Lower bounds from smaller clusters, for charges (+3, −3, −1, +1) of masses (∞, 5, 2, 1)

Four point charges move in continuous three-dimensional space, with H = Σ pᵢ²/2mᵢ + Σᵢ<ⱼ qᵢqⱼ/rᵢⱼ and ħ = 1. Particles 1 to 4 have charges +3, −3, −1, +1 and masses ∞, 5, 2, 1. E is the bottom of the spectrum. Labels such as 12 name groups of particles. Bound E by splitting H.

Bounds are rounded outwards (lower ones down, upper ones up). Gaps, and percentages of them, come from the printed numbers.

If H is split into pieces, E is at least the sum of their ground energies. An attraction −g/r with kinetic energy νk²/2, where the momentum k is conjugate to the separation, has the ground energy −g²/(2ν). An isolated pair has ν = 1/mᵢ + 1/mⱼ:
attracting pairs | g | ν | energy alone
12 | 9 | 0.2 | −202.5
13 | 3 | 0.5 | −9
24 | 3 | 1.2 | −3.75
34 | 1 | 1.5 | −1/3

Drop the repulsions (14, 23) and divide each particle's kinetic energy equally among its attractions. Rounded down, the pairs get ν₁₂ = 0.1; ν₁₃ = 0.25; ν₂₄ = 0.6; ν₃₄ = 0.75, so E ≥ −½[81/0.1 + 9/0.25 + 9/0.6 + 1/0.75] ≥ −431.17. Better, particle 2 gives all to 12; 3 gives all to 13; 4 gives 0.75 to 24 and 0.25 to 34. Then ν₁₂ = 0.2; ν₁₃ = 0.5; ν₂₄ = 0.75; ν₃₄ = 0.25, and E ≥ −½[81/0.2 + 9/0.5 + 9/0.75 + 1/0.25] = −219.50. Letting each k mix in the other particles' momenta was found to gain under 2%.

A triple can also keep part of a repulsion. Each takes a positive part of the kinetic form, which fixes its three ν (rounded here, with their shares of the isolated values; the rest of each is spent in triples that lack that pair). Its energy is at least inf (hφ)/φ for its Hamiltonian h and any φ > 0 (Barta). Here log φ is a polynomial of 255 terms in compactified distances, and Bernstein expansions verify the infimum. With optimized shares:
123: potential −4.23/r₁₂ − 2.94/r₁₃ + 2.85/r₂₃, with ν₁₂ = 0.09400 (47%), ν₁₃ = 0.17151 (34%), ν₂₃ = 0.22615 (32%). Its pair 12 alone would have −95.18, and the triple is above −95.385.
124: potential −4.77/r₁₂ − 2.88/r₂₄ + 2.91/r₁₄, with ν₁₂ = 0.1060 (53%), ν₂₄ = 0.2369 (20%), ν₁₄ = 0.0918 (9.2%). Its pair 12 alone would have −107.3, and the triple is above −107.508.
134: potential −0.06/r₁₃ − 0.53/r₃₄ + 0.09/r₁₄, with ν₁₃ = 0.1717 (34%), ν₃₄ = 0.7950 (53%), ν₁₄ = 0.3004 (30%). Its pair 34 alone would have −0.177, and the triple is above −0.177.
234: potential −0.12/r₂₄ − 0.47/r₃₄ + 0.15/r₂₃, with ν₂₄ = 0.4363 (36%), ν₃₄ = 0.7050 (47%), ν₂₃ = 0.0649 (9.3%). Its pair 34 alone would have −0.157, and the triple is above −0.158.
So E ≥ −95.385 − 107.508 − 0.177 − 0.158 ≥ −203.23.

From above, the separately calculated fragments 12 + 34 give E ≤ −202.83, which 200 correlated Gaussians don't improve. Relative to that energy:
pieces | E ≥ | gap | seconds
pairs, equal shares | −431.17 | 113% | –
pairs, tuned shares | −219.50 | 8.2% | –
triples | −203.23 | 0.20% | 49
Thus −203.23 ≤ E ≤ −202.83, from the row for triples. Triples close 98% of the gap that pairs leave.

The rest is uncertified. The triples' own trial energies add up to −202.83, so all of their gap could come from bounding them, and not from the splitting. With the repulsions dropped, the best triples would give about −219. The last column is the loss, relative to |E|, of the best splitting without that triple and its copies.
triple | loss without it
123 | 4.4%
124 | 2.2%
134 | under 0.5%
234 | under 0.5%